Enclosing the natural occupation numbers of 1,8-naphthyridine

1,8-Naphthyridine, C₈H₆N₂, has the SMILES c1cnc2ncccc2c1, whose order numbers its heavy atoms. It is held planar, with these (y, z) in Å and their images under y → −y: C1 (2.40, −0.39), C2 (2.29, 1.03), N3 (1.15, 1.69), C4 (0, 0.97), C8 (−1.25, −1.13), C9 (0, −0.47). Hydrogens lie on the outer bisectors, with C–H = 1.09 Å. Ĥ is the Coulomb Hamiltonian of 8 of its 10 valence π electrons (60 electrons in all are frozen) in 8 orbitals: π₂² π₃² π₄² π₅² of Hartree–Fock (RHF) in 6-31G, and the lowest 4 of the 5 virtual π combinations closest to the STO-3G space. Its rounded integrals define a finite-basis problem, not the continuum one. Energies are in mEh, with totals counted from E(RHF) = −415.159 Eh. The Fock levels are π₂ −489 (19% each on C2 and C6), π₃ −441 (18% each on C10 and C8), π₄ −341, π₅ −341, π₆ 132 (19% each on C10 and C8), π₇ 181 (23% on C4), π₈ 253 (16% each on C10 and C8) and π₉ 344 (18% each on C1 and C7). Percentages are uncertified weights of orbitals on atoms and, below, of vectors in excitations i → a of the RHF determinant (only the largest are listed).

ψ is the lowest of 900 ¹A₁ states (in C₂v), and n₁ ≥ … ≥ n₈ are the eigenvalues of its spin-summed one-electron density matrix. Given sharp floors L under its energy and β under the next level, bound them from the energies E and occupations of trial states φ: the normalized Møller–Plesset wavefunctions through a given order. Bounds are rounded outwards. Widths are taken from the printed bounds; other table entries, intermediate steps and diagnostics use unrounded values.

As an exception, sums of occupations come from their rounded bounds. The margin (±) from Weyl's inequality is rounded up.

The second ¹A₁ level (70% π₄ → π₆), rounded down, is β = 231. A verified Cholesky factorization of Ĥ − β plus a rank-one term proves that only ψ lies below it (this step needs the whole matrix, and is not timed below). A converged Temple bound gives L ≈ −82.0704. By Eckart, the angle between φ and ψ has sin²θ ≤ (E − L)/(β − L). Half of any orbital's occupation is a probability, sin²α, and no measurement separates two states by more than their angle, so α moves by at most θ. By min–max this holds for each n_k.

Order 2 lies 4.9529 above L, so θ ≤ arcsin √(4.9529/313.070) ≈ 0.1262. Its n₅ = 0.0558 has α = 0.1678, so ψ's lies between 2 sin²(0.1678 − θ) and 2 sin²(0.1678 + θ), in [0.003, 0.168]. Its n₄ = 1.9475 has α = 1.4081, so ψ's lies between 2 sin²(1.4081 − θ) and 2 sin²(1.4081 + θ), in [1.837, 1.998]. Weyl's inequality with the trace distance gives only n₅ = 0.0558 ± 0.252, which does not even prove it positive. The last column divides by the uncertified true n₅ = 0.0904.
φ | dimension | ms to find φ | E − L | θ ≤ | true θ (uncertified) | n₄ of φ | of ψ | n₅ of φ | of ψ | width/n₅
RHF | 1 | <0.1 | 82.1 | 0.538 | 0.35 | 2 | [1.475, 2] | 0 | [0, 0.525] | 5.8
order 1 | 81 | 0.7 | 16.6 | 0.233 | 0.17 | 1.9707 | [1.760, 2] | 0.0314 | [0, 0.246] | 2.7
order 2 | 611 | 1 | 4.95 | 0.127 | 0.096 | 1.9475 | [1.837, 1.998] | 0.0558 | [0.003, 0.168] | 1.8
order 3 | 891 | 2 | 1.61 | 0.0718 | 0.054 | 1.9329 | [1.871, 1.975] | 0.0706 | [0.027, 0.133] | 1.2
order 4 | 900 | 2 | 0.533 | 0.0413 | 0.031 | 1.9242 | [1.889, 1.953] | 0.0793 | [0.050, 0.115] | 0.72
order 6 | 900 | 3 | 0.0583 | 0.0137 | 0.010 | 1.9161 | [1.904, 1.927] | 0.0871 | [0.076, 0.099] | 0.25
order 8 | 900 | 4 | 0.00578 | 0.00430 | 0.0031 | 1.9136 | [1.9101, 1.9172] | 0.0896 | [0.0860, 0.0932] | 0.080

With order 8's θ ≤ 0.00430:
occupation | φ's natural orbital | in φ | α | in ψ
n₁ | 98% π₂ | 1.9659 | 1.4399 | [1.9636, 1.9682]
n₂ | 100% π₃ | 1.9521 | 1.4154 | [1.9494, 1.9547]
n₃ | 100% π₅ | 1.9331 | 1.3869 | [1.9299, 1.9362]
n₄ | 98% π₄ | 1.9136 | 1.3615 | [1.9101, 1.9172]
n₅ | 100% π₆ | 0.0896 | 0.2132 | [0.0860, 0.0932]
n₆ | 100% π₇ | 0.0648 | 0.1809 | [0.0617, 0.0679]
n₇ | 100% π₈ | 0.0483 | 0.1561 | [0.0457, 0.0510]
n₈ | 100% π₉ | 0.0326 | 0.1280 | [0.0304, 0.0349]

The weak occupations, from n₅ on, add up to [0.223, 0.247], while 8 less the others gives [0.223, 0.247]. Between 0.02 and 1.98, a common rule for choosing active orbitals, lie n₁ to n₈, and provably no others. Lowering L by 0.1 would widen n₅ to [0.074, 0.106], by 1 to [0.048, 0.143] and by 10 to [0.002, 0.290].